A particle in a polyomino of 20 squares

· A B C D ·
· · E F G ·
H I J K L M
N O P Q R ·
S T · · · ·

A to T are unit squares. Bound the lowest eigenvalue λ of the continuum −∇² in the lettered region, with ψ = 0 on its walls. Then bound the probabilities of some well-occupied squares.

Bounds, including those on probabilities, are rounded outwards (lower ones down, upper ones up). Gaps and the probabilities' ranges come from the printed bounds.

Enlarging the region lowers λ, so the enclosing 6×5 box gives λ ≥ π²(1/36 + 1/25) ≥ 0.6689. Rounding it into a disc of the same area 20 also lowers it (Faber–Krahn), so λ ≥ 2.4048²π/20 ≥ 0.9084. Along a wall-to-wall chord of length ℓ, the kinetic energy is at least π²/ℓ² per unit probability. Summed over the axis-parallel chords through a point, 1/ℓ² is 1/36 + 1/16 = 13/144 in J, K and L; 1/25 + 1/16 = 41/400 in P, Q and R; 1/16 + 1/16 = 1/8 in B, C and D; 1/36 + 1/9 = 5/36 in H and I; 1/25 + 1/9 = 34/225 in N and O; 1/16 + 1/9 = 25/144 in E, F and G; and no less in A, M, S and T. So λ ≥ 13π²/144 ≥ 0.8910.

The inscribed 3×4 rectangle BCDEFGJKLPQR gives λ ≤ 25π²/144 ≤ 1.714. A better trial state mixes the normalized ground states of two rectangles, each extended by zero: u₁ on BCDEFGJKLPQR (3×4, level 1.714) and u₂ on HIJKLNOPQR (5×2, level 2.863). Where they overlap, (∫uᵢuⱼ, ∫∇uᵢ·∇uⱼ) is (0.439, 0.445) for u₁u₂. These are rounded to the safe side, and ψ = 5u₁ + u₂ has ∫ψ² ≥ 30.39 and ∫|∇ψ|² ≤ 50.163, so λ ≤ 1.651.

Hersch's method gives each shared edge its own number p, and adds p∫ψ² over that edge to the energy on one side and −p∫ψ² on the other, which changes nothing in total. Each square then separates into intervals with these Robin coefficients at their ends (∞ at walls), and λ is at least the lowest square's level. The table gives each interval's two coefficients and its ground state, with rounded constants and coordinates measured within the square, and adds up the exact levels, each rounded down.

square | x ends: ground state | y ends: ground state | level ≥
A | (∞, −2.92): sinh(2.90x) | (∞, ∞): sin(πy) | −8.425 + 9.869 = 1.444
B | (2.92, −0.55): sin(0.649x + 0.22) | (−0.64, ∞): sin(1.00(1−y)) | 0.421 + 1.005 = 1.426
C | (0.55, 0.66): cos(1.05x − 0.48) | (−0.89, ∞): sin(0.568(1−y)) | 1.095 + 0.322 = 1.417
D | (−0.66, ∞): sin(0.976(1−x)) | (−0.84, ∞): sin(0.682(1−y)) | 0.953 + 0.464 = 1.417
E | (∞, −0.37): sin(1.29x) | (−0.55, 0.64): sinh(0.504(1−y) + 1.1) | 1.668 − 0.255 = 1.413
F | (0.37, 0.58): cos(0.933x − 0.38) | (−0.1, 0.89): cos(0.742y + 0.13) | 0.871 + 0.550 = 1.421
G | (−0.58, ∞): sin(1.08(1−x)) | (−0.29, 0.84): sin(0.508(1−y) + 0.54) | 1.159 + 0.258 = 1.417
H | (∞, −1.01): sinh(0.173x) | (−0.46, ∞): sin(1.21(1−y)) | −0.031 + 1.455 = 1.424
I | (1.01, −1.11): cosh(1.12x + 1.5) | (0.11, ∞): sin(1.64(1−y)) | −1.260 + 2.682 = 1.422
J | (1.11, −0.23): sin(0.692x + 0.56) | (0.47, 0.55): cos(0.968y − 0.45) | 0.479 + 0.937 = 1.416
K | (0.23, 0.58): cos(0.857x − 0.26) | (0.7, 0.1): cos(0.825y − 0.70) | 0.734 + 0.679 = 1.413
L | (−0.58, 2.92): sin(0.599(1−x) + 0.20) | (0.96, 0.29): cos(1.03y − 0.75) | 0.359 + 1.054 = 1.413
M | (−2.92, ∞): sinh(2.90(1−x)) | (∞, ∞): sin(πy) | −8.425 + 9.869 = 1.444
N | (∞, −0.89): sin(0.568x) | (0.76, 0.46): cos(1.04y − 0.63) | 0.322 + 1.090 = 1.412
O | (0.89, −0.11): cos(0.733x − 0.88) | (1.67, −0.11): sin(0.941y + 0.51) | 0.537 + 0.885 = 1.422
P | (0.11, −0.11): exp(0.11x) | (∞, −0.47): sin(1.20y) | −0.013 + 1.431 = 1.418
Q | (0.11, 0.52): cos(0.751x − 0.15) | (∞, −0.7): sin(0.921y) | 0.564 + 0.847 = 1.411
R | (−0.52, ∞): sin(1.14(1−x)) | (∞, −0.96): sin(0.345y) | 1.309 + 0.119 = 1.428
S | (∞, −0.74): sin(0.861x) | (∞, −0.76): sin(0.828y) | 0.740 + 0.686 = 1.426
T | (0.74, ∞): sin(1.94(1−x)) | (∞, −1.67): sinh(1.52y) | 3.747 − 2.300 = 1.447

Hence λ ≥ 1.411, set by Q. Subdividing tightens this. Each row below uses the optimal p on its grid for the lower bound, and Rayleigh–Ritz with piecewise biquadratic functions for the upper one. Graded parts grow as 1:3:5:… from both ends.

parts per side | numbers p | functions | lower | upper | gap/upper | time
1 | 28 | 57 | 1.417 | 1.513 | 6.3% | 6 ms
2 equal | 136 | 273 | 1.454 | 1.504 | 3.3% | 20 ms
4 equal | 592 | 1185 | 1.477 | 1.500 | 1.5% | 50 ms
8 equal | 2464 | 4929 | 1.4883 | 1.4981 | 0.65% | 0.2 s
8 graded | 2464 | 4929 | 1.4921 | 1.4973 | 0.35% | 0.2 s
16 graded | 10048 | 20097 | 1.4956 | 1.4971 | 0.10% | 1.0 s

The certificate's 1.411 closes 85% of the gap between Faber–Krahn's 0.9084 and the upper bound 1.4971.

Add a potential ±v where the ground state has probability P. As a trial state it gives λ(±v) ≤ λ ± vP, so with λ ≤ 1.4971, Hersch's lower bounds on λ(+v) and λ(−v) confine P.

place | v | λ(+v) ≥ | λ(−v) ≥ | proved range of P | best trial state
K | 0.2 | 1.5395 | 1.4478 | 21.2% to 24.7% | 23.0%
F | 0.2 | 1.5314 | 1.4555 | 17.1% to 20.8% | 19.0%
J | 0.2 | 1.5203 | 1.4673 | 11.6% to 14.9% | 13.2%
L | 0.5 | 1.5310 | 1.4520 | 6.7% to 9.1% | 7.8%